How a potential on C1 polarizes the rest of 2-fluorophenol

2-Fluorophenol, C₆H₅FO, is the planar ring C(OH)–C(F)–CH–CH–CH–CH, numbered 1 to 6 in that order, with O7 on C1 and F8 on C2. The ring atoms lie on a circle in the yz plane, with z pointing from its centre to C1 and numbers increasing from +z towards +y, and outside bonds are radial (120° angles within substituents, O–H turned towards the next ring atom). It has C1–C2 = 1.40, C2–C3 = 1.39, C3–C4 = 1.40, C4–C5 = 1.40, C5–C6 = 1.40, C6–C1 = 1.40, C1–O7 = 1.35, C2–F8 = 1.35, O–H = 0.97 and C–H = 1.09 Å. Ĥ is the Coulomb Hamiltonian of 10 π electrons (48 more are frozen) in 8 orbitals: π₁² π₂² π₃² π₄² π₅² of Hartree–Fock (RHF) in cc-pVDZ, and the 3 virtual π combinations closest to the STO-3G space. Its rounded integrals define a finite-basis problem, not the continuum one. Energies are in Eh, with totals counted from E(RHF) = −404.436 Eh. The Fock levels are π₁ −0.701 (83% on F8), π₂ −0.591 (63% on O7), π₃ −0.486 (21% on C4), π₄ −0.346, π₅ −0.319 (30% on C4), π₆ 0.224 (27% on C3), π₇ 0.234 (34% on C1) and π₈ 0.453. Percentages are uncertified weights of orbitals on atoms and, below, of vectors in excitations i → a of the RHF determinant (only the largest are listed).

ψ is the lowest of 1176 ¹A′ states (in Cs), with energy E₀. Let O_b be the number of π electrons on atom b, in Löwdin-orthogonalized projections of the valence STO-3G functions. Adding −εO_a to Ĥ, where a is C1, changes ⟨O_b⟩ by εR_b to first order. Bound R_b, first when b is C3. Bounds are rounded outwards. Widths are taken from the printed bounds; other table entries, intermediate steps and diagnostics use unrounded values.

As an exception, the self-response's ratio to the uncoupled one comes from the printed numbers. Its range is rounded outwards.

R_b = 2⟨f|K⁻¹|g⟩, where K = Ĥ − E₀, and f and g are the parts of O_aψ and O_bψ orthogonal to ψ. An untimed diagonalization, then verified, supplies ψ and the gap in K ⪰ Δ for each symmetry in which f has a part:
symmetry | states | lowest state | Δ | f consists of | ‖f‖ | ‖g‖ | ⟨f, g⟩
¹A′ | 1175 | 44% π₅ → π₆ | 0.237 | 30% π₂ → π₇ and 26% π₅ → π₇ | 0.6189 | 0.6043 | 0.0068

For any x and y, with residuals r = f − Kx and s = g − Ky, J = ⟨f, y⟩ + ⟨x, s⟩ is off by ⟨r|K⁻¹|s⟩. As ‖2K⁻¹ − 1/Δ‖ ≤ 1/Δ, R_b lies in 2J + (⟨r, s⟩ ± ‖r‖‖s‖)/Δ (Barnsley–Robinson). With x = y = 0 this is (0.006775 ± 0.6189×0.6043)/0.237 ≈ [−1.55, 1.61]. Taking x = f/ω, with f's mean excitation energy ω = 0.572, and y likewise, gives 0.0520 + (0.006938 ± 0.1564×0.1372)/0.237 ≈ [−0.01, 0.18]. Later rows make J stationary in larger spaces: the span of O_cψ over all atoms c, or excitations of the determinant. Widths are relative to the uncertified R_b = 0.0824.
x and y | dimension | ms | 2J | centre shift | ± | R_b | relative width | R_a
x = y = 0 | 0 | 16 | 0 | 0.029 | 1.578 | [−1.55, 1.61] | 3830% | [0.00, 3.24]
x ∝ f, y ∝ g | 1 | 15 | 0.052 | 0.029 | 0.091 | [−0.01, 0.18] | 231% | [1.34, 1.55]
span of all O_cψ | 7 | 15 | 0.05 | 0.037 | 0.071 | [0.01, 0.16] | 182% | [1.37, 1.53]
singles | 15 | 24 | 0.113 | −0.066 | 0.531 | [−0.49, 0.58] | 1300% | [1.21, 2.29]
up to doubles | 135 | 25 | 0.089 | −0.011 | 0.377 | [−0.30, 0.46] | 922% | [1.29, 2.05]
up to triples | 465 | 33 | 0.0837 | −0.0052 | 0.0232 | [0.055, 0.102] | 57% | [1.423, 1.477]
up to quadruples | 900 | 66 | 0.0825 | −0.0003 | 0.009 | [0.073, 0.092] | 23% | [1.428, 1.447]
up to quintuples | 1125 | 100 | 0.0824216 | −0.000009 | 0.0000492 | [0.082363, 0.082462] | 0.12% | [1.43029, 1.43061]

2J is no bound off the diagonal: it is too high in the row 'singles' and too low in 'x ∝ f, y ∝ g'. The 7 vectors made from the correlated ψ give an interval 5.1 times narrower than the 135 excitations of the determinant.

For all atoms, beside the uncertified sum over uncoupled RHF orbitals:
b | bonds from C1 | ⟨f, g⟩ | uncoupled | x ∝ f, y ∝ g | span of all O_cψ | up to quintuples | first of all the trial spaces to fix the sign
C1 | 0 | 0.3831 | 1.368 | [1.34, 1.55] | [1.37, 1.53] | [1.43029, 1.43061] | x ∝ f, y ∝ g
C2 | 1 | −0.1501 | −0.499 | [−0.71, −0.47] | [−0.67, −0.52] | [−0.58286, −0.58264] | x ∝ f, y ∝ g
C6 | 1 | −0.1591 | −0.536 | [−0.73, −0.53] | [−0.72, −0.56] | [−0.62710, −0.62693] | x ∝ f, y ∝ g
O7 | 1 | −0.0526 | −0.049 | [−0.145, −0.058] | [−0.119, −0.063] | [−0.08855, −0.08818] | x ∝ f, y ∝ g
C3 | 2 | 0.0068 | 0.015 | [−0.01, 0.18] | [0.01, 0.16] | [0.082363, 0.082462] | span of all O_cψ
C5 | 2 | 0.0067 | 0.018 | [−0.01, 0.18] | [0.01, 0.17] | [0.084440, 0.084507] | span of all O_cψ
F8 | 2 | −0.0078 | −0.035 | [−0.068, −0.014] | [−0.062, −0.026] | [−0.04379, −0.04358] | x ∝ f, y ∝ g
C4 | 3 | −0.0269 | −0.282 | [−0.34, −0.15] | [−0.34, −0.19] | [−0.255567, −0.255466] | x ∝ f, y ∝ g

Alternation of the sign with the number of bonds provably fails at F8. By the best bounds on R_a, the self-response is 1.04 to 1.05 times the uncoupled one.